Pairing of 4 active spin-½ atoms in shells of an isotropic three-dimensional trap: quasi-spin bounds

The model keeps six levels at ε = 0, 1, 2, 3, 4, 5 (in model units), with room for Ω = 1, 3, 6, 10, 15, 21 time-reversed pairs. All 4 spin-½ atoms are paired (seniority 0). With p_j pairs in level j, and S₊ = Σ S_j₊ creating a pair in any state,
H = 2 p₂ + 4 p₃ + 6 p₄ + 8 p₅ + 10 p₆ − G S₊S₋, G = 0.04.
Bound the lowest energy E in this sector.

Bounds are rounded outwards (lower ones down, upper ones up), and the terms that go into them to the safe side. Gaps come from the printed numbers, unless stated otherwise.

The levels are quasi-spins 1/2, 3/2, 3, 5, 15/2, 21/2, with S_j₊S_j₋ = p_j(Ω_j − p_j + 1). The Fermi sea p = (1, 1, 0, 0, 0, 0) gives E ≤ 2 − 0.04·(1·1 + 1·3) = 1.84. The total quasi-spin is ≤ 28, so its Casimir gives S₊S₋ ≤ 2·55 = 110 and E ≥ 2 − 0.04·110 = −2.4. The state φ that attains 110 fills each level to 1/28, and has energy (1/28)·420 − 4.4 ≤ 10.6000.

Schur complement. The state φ draws 2 of 56 places without replacement, so its energy variance is (2·54/55)·[3528/56 − (420/56)²] ≤ 13.25455. Orthogonal to φ the quasi-spin is ≤ 27, so S₊S₋ ≤ 1·54 and H ≥ 2 − 0.04·54 = −0.16. The lower root of (10.6 − E)(−0.16 − E) = 13.25455 gives E ≥ −1.2761.

Two-level pieces. Write H as a sum of five pieces, each with one step of the spectrum and a share of G, so that E is at least the sum of their minima. With q pairs above level k, a piece is tridiagonal in q, for two quasi-spins that Perron–Frobenius makes maximal.
k | piece | quasi-spins | q | lowest ≥
1 | 2 q − 0.0004 S₊S₋ | 1/2, 55/2 | 1 to 2 | 1.97759
2 | 2 q − 0.0244 S₊S₋ | 2, 26 | 0 to 2 | −0.36115
3 | 2 q − 0.0144 S₊S₋ | 5, 23 | 0 to 2 | −0.37320
4 | 2 q − 0.0004 S₊S₋ | 10, 18 | 0 to 2 | −0.01531
5 | 2 q − 0.0004 S₊S₋ | 35/2, 21/2 | 0 to 2 | −0.02732
Piece 1 has diagonal (1.9776, 3.9568) and off-diagonal −0.0004·(√108). Shifted by −1.97759, its pivots are 1.00×10⁻⁵, 0.25 > 0.
Piece 2 has diagonal (−0.1464, 0.6336, 1.5112) and off-diagonal −0.0244·(√312, √408). Shifted by 0.36115, its pivots are 0.215, 0.130, 0.00067 > 0.
Piece 3 has diagonal (−0.2592, 1.1936, 2.704) and off-diagonal −0.0144·(√828, 30). Shifted by 0.37320, its pivots are 0.114, 0.0607, 0.0033 > 0.
Summing all five, E ≥ 1.2006.

Barta. No off-diagonal element of H is positive, so E is at least the least local energy Hψ/ψ of any ψ > 0. With the amplitude Π x_j^p_j on each placement of the 2 pairs, Hψ/ψ = Σ 2ε_j p_j − G[2 + (Σ p_j/x_j)(Σ (Ω_j − p_j) x_j)]. For x = 1, 0.3743, 0.03924, 0.02418, 0.01747, 0.01368, the five lowest of the 20 fillings p and the highest are
(0, 0, 0, 0, 2, 0): 16 − 0.04·(2 + 114.48197·3.11453) ≥ 1.6576
(0, 0, 2, 0, 0, 0): 8 − 0.04·(2 + 50.9684·3.07099) ≥ 1.6590
(1, 1, 0, 0, 0, 0): 2 − 0.04·(2 + 3.67166·1.77517) ≥ 1.6592
(0, 0, 0, 2, 0, 0): 12 − 0.04·(2 + 82.71299·3.10111) ≥ 1.6599
(0, 0, 0, 0, 0, 2): 20 − 0.04·(2 + 146.19884·3.12211) ≥ 1.6620
(1, 0, 0, 0, 0, 1): 10 − 0.04·(2 + 74.09942·2.13579) ≥ 3.5895
So E ≥ 1.6576.

Pair vibrations (RPA). Close the lowest level, with one pair and energy 0. Let b = S_j₋/√Ω_j above and S_j₊/√Ω_j below. Then b†b is at most the number of excitations and [b, b†] ≤ 1, so Bogoliubov's sum of squares for true bosons, if stable, still bounds H from below. The modes solve
1/z + 3/(2 − z) + 6/(4 − z) + 10/(6 − z) + 15/(8 − z) + 21/(10 − z) = 1/0.04.
At z = 1.7913 the left side is at most 0.55826 + 14.37471 + 2.71654 + 2.37604 + 2.41597 + 2.55827 < 1/0.04, so this chemical potential is stable, and the root below that is ≤ 0.06157. Its shift from the closed level gives the zero-point energy, and the extra pair counts at the chemical potential, so E ≥ 0 + 1.7913 − (0.06157 − 0) ≥ 1.7297.

The projected BCS state (S₁₊ + 0.089 S₂₊ + 0.0088 S₃₊ + 0.0046 S₄₊ + 0.0031 S₅₊ + 0.0025 S₆₊)²|0⟩/2! has a squared norm of about 0.0249, the t² coefficient of (1 + t) (1 + 0.007921 t)³ (1 + 0.00007744 t)⁶ (1 + 0.00002116 t)¹⁰ (1 + 0.00000961 t)¹⁵ (1 + 0.00000625 t)²¹. It has ⟨p⟩ ≈ 0.992, 0.969, 0.0191, 0.00870, 0.00593, 0.00540 and, from unrounded values, Σ 2ε_j⟨p_j⟩ ≤ 2.16867 and ⟨S₊S₋⟩ ≥ 10.552996, so E ≤ 2.16867 − 0.04·10.552996 ≤ 1.74656. Barta's least and greatest local energies Hψ/ψ for a converged ψ > 0 (20 components, 20 ms) give 1.73478 ≤ E ≤ 1.73479, with ⟨p⟩ ≈ 0.992, 0.969, 0.0184, 0.00877, 0.00618, 0.00502. That upper bound is a gain of 0.10521 on the sea, of which this projected state misses 11%.

The column G = 0.04 gives the gap from each lower bound above to 1.73479, as a share of that gain. The other two use their own gains, and retuned, unrounded bounds.
method | G = 0.01 | G = 0.04 | G = 0.16 | time
Casimir | 23228% | 3930% | 183% | <1 ms
Schur | 32629% | 2862% | 69% | <1 ms
two-level pieces | 797% | 508% | 30% | 0.2 s
Barta | 182% | 73% | 1.6% | 90 ms
bosons | 2.8% | 4.8% | 7.2% | 0.1 s